A two-dimensional donor in a disc with a magnetic field: local-energy bounds

In effective atomic units, H = ½(−i∇ + A)² − 1/r acts in the 2D continuum region r < 3, with ψ = 0 at r = 3. The vector potential A_φ = ½r describes a uniform field B = 1. States go as e^(imφ). Bound E, the lowest level with m = −2, from both sides. Levels are counted within that sector.

Bounds, including intermediate ones, are rounded outwards (lower ones down, upper ones up). Gaps and shortfalls come from the printed numbers.

Here ½(m/r + A_φ)² = 2/r² − 1 + 0.125r². The terms −1 + 0.125r² are at least −1. Removing the wall at r = 3 lowers every level, to the Coulomb level n = 2 + 1/2 = 5/2, so E ≥ −1²/(2·2.5²) − 1 = −1.080. A share 0.23 of the kinetic energy holds −1/r above its level n = 5/2, −0.08/0.23. The other 0.77 sees the empty cavity, whose lowest level exceeds 1.465, so E ≥ 0.77·1.465 − 0.08/0.23 − 1 ≥ −0.2198. The tangent 1/r ≤ (7/8)/r² + 2/7 turns the empty cavity's Bessel order 2 into 3/2. That function's first positive zero exceeds 4.493, so E ≥ 4.493²/18 − 2/7 − 1 ≥ −0.1643.

Put r = 3x and write the radial function as r² f(x). On 0 < x < 1,
  Hf = [−4x f″ − 20f′ − (24 + 72x − 81x³)f]/(72x).
The boundary condition is f(1) = 0. If f > 0 inside, E lies between the extremes of the local energy e = Hf/f (Barta). For e to stay finite, f needs f′(0) = −(6/5)f(0) (the cusp) and f″(1) = −5f′(1).

Degree 3 allows:
  f = (1 − x)(5 − x − 2x²) = 5 − 6x − x² + 2x³,
  f′ = −6 − 2x + 6x²,
  f″ = −2 + 12x,
  72x·Hf = −168x + 288x² + 429x³ − 630x⁴ − 81x⁵ + 162x⁶,
  e = (−56 + 40x + 183x² − 27x³ − 54x⁴)/(120 − 24x − 48x²).
Expand both polynomials in x^j(1 − x)^(4 − j):
j | numerator | denominator | ratio
0 | −56 | 120 | −0.47
1 | −184 | 456 | −0.40
2 | −33 | 600 | −0.06
3 | 235 | 312 | 0.75
4 | 86 | 48 | 1.79
The denominators are positive, so f has no other zero and e is a weighted mean of the ratios. Rows 0 and 4, rounded outwards, prove −0.47 ≤ E ≤ 1.80.

Degree 7 does better:
  f = (1 − x)(10 − 2x − 15x² + x³ + 19x⁴ − 14x⁵ + 3x⁶) = 10 − 12x − 13x² + 16x³ + 18x⁴ − 33x⁵ + 17x⁶ − 3x⁷,
  f′ = −12 − 26x + 48x² + 72x³ − 165x⁴ + 102x⁵ − 21x⁶,
  f″ = −26 + 96x + 216x² − 660x³ + 510x⁴ − 126x⁵,
  72x·Hf = 192x − 168x² − 942x³ + 3384x⁴ − 5637x⁵ + 4188x⁶ + 306x⁷ − 2457x⁸ + 1377x⁹ − 243x¹⁰,
  e = (64 + 8x − 306x² + 822x³ − 1057x⁴ + 339x⁵ + 441x⁶ − 378x⁷ + 81x⁸)/(240 − 48x − 360x² + 24x³ + 456x⁴ − 336x⁵ + 72x⁶).
Expand both polynomials in x^j(1 − x)^(8 − j):
j | numerator | denominator | ratio
0 | 64 | 240 | 0.2667
1 | 520 | 1872 | 0.2778
2 | 1542 | 6024 | 0.2560
3 | 2738 | 10296 | 0.2659
4 | 3223 | 10296 | 0.3130
5 | 2075 | 6288 | 0.3300
6 | 706 | 2352 | 0.3002
7 | 135 | 504 | 0.2679
8 | 14 | 48 | 0.2917
Rows 2 and 5, rounded outwards, prove 0.2559 ≤ E ≤ 0.3300. Subdivision sharpens that to 0.2666 ≤ E ≤ 0.3032, with e least at x = 0.

The next level in the sector is Δ ≈ 2.32 higher. Polynomials fitted to flatten e about a numerical solution's energy, checked exactly, give:
degree | lower | upper | gap/Δ | seconds
5 | 0.20 | 0.40 | 0.086 | 0.007
7 | 0.2889 | 0.2967 | 0.0034 | 0.01
9 | 0.29282 | 0.29295 | 5.6e-5 | 0.02
11 | 0.2928829 | 0.2928920 | 3.9e-6 | 0.02
14 | 0.292887428 | 0.292887490 | 2.7e-8 | 0.03

At E ≈ 0.2929 the eigenfunction's series begins 1 − 1.2x − 1.34x² + 1.71x³ + 1.29x⁴ − 1.60x⁵, and f/10 begins 1 − 1.2x − 1.3x² + 1.6x³ + 1.8x⁴ − 3.3x⁵. The printed f of degree 7 has ⟨r⟩ ≈ 1.727, against 1.724 for the eigenfunction (both uncertified). Its bounds are 0.016 Δ apart, while its mean energy is only 1.3e-5 Δ above E (from unrounded values). The comparison bounds fall short of the best upper bound by 0.59 Δ (free atom), 0.22 Δ (shared kinetic energy) and 0.20 Δ (inverse-square tangent).

Local-energy bounds on the same level as the outer wall moves:
outer wall's r | lower | upper
2.1 | 1.3714 | 1.3715
2.7 | 0.5013 | 0.5014
3 | 0.2928 | 0.2929
3.9 | 0.0451 | 0.0452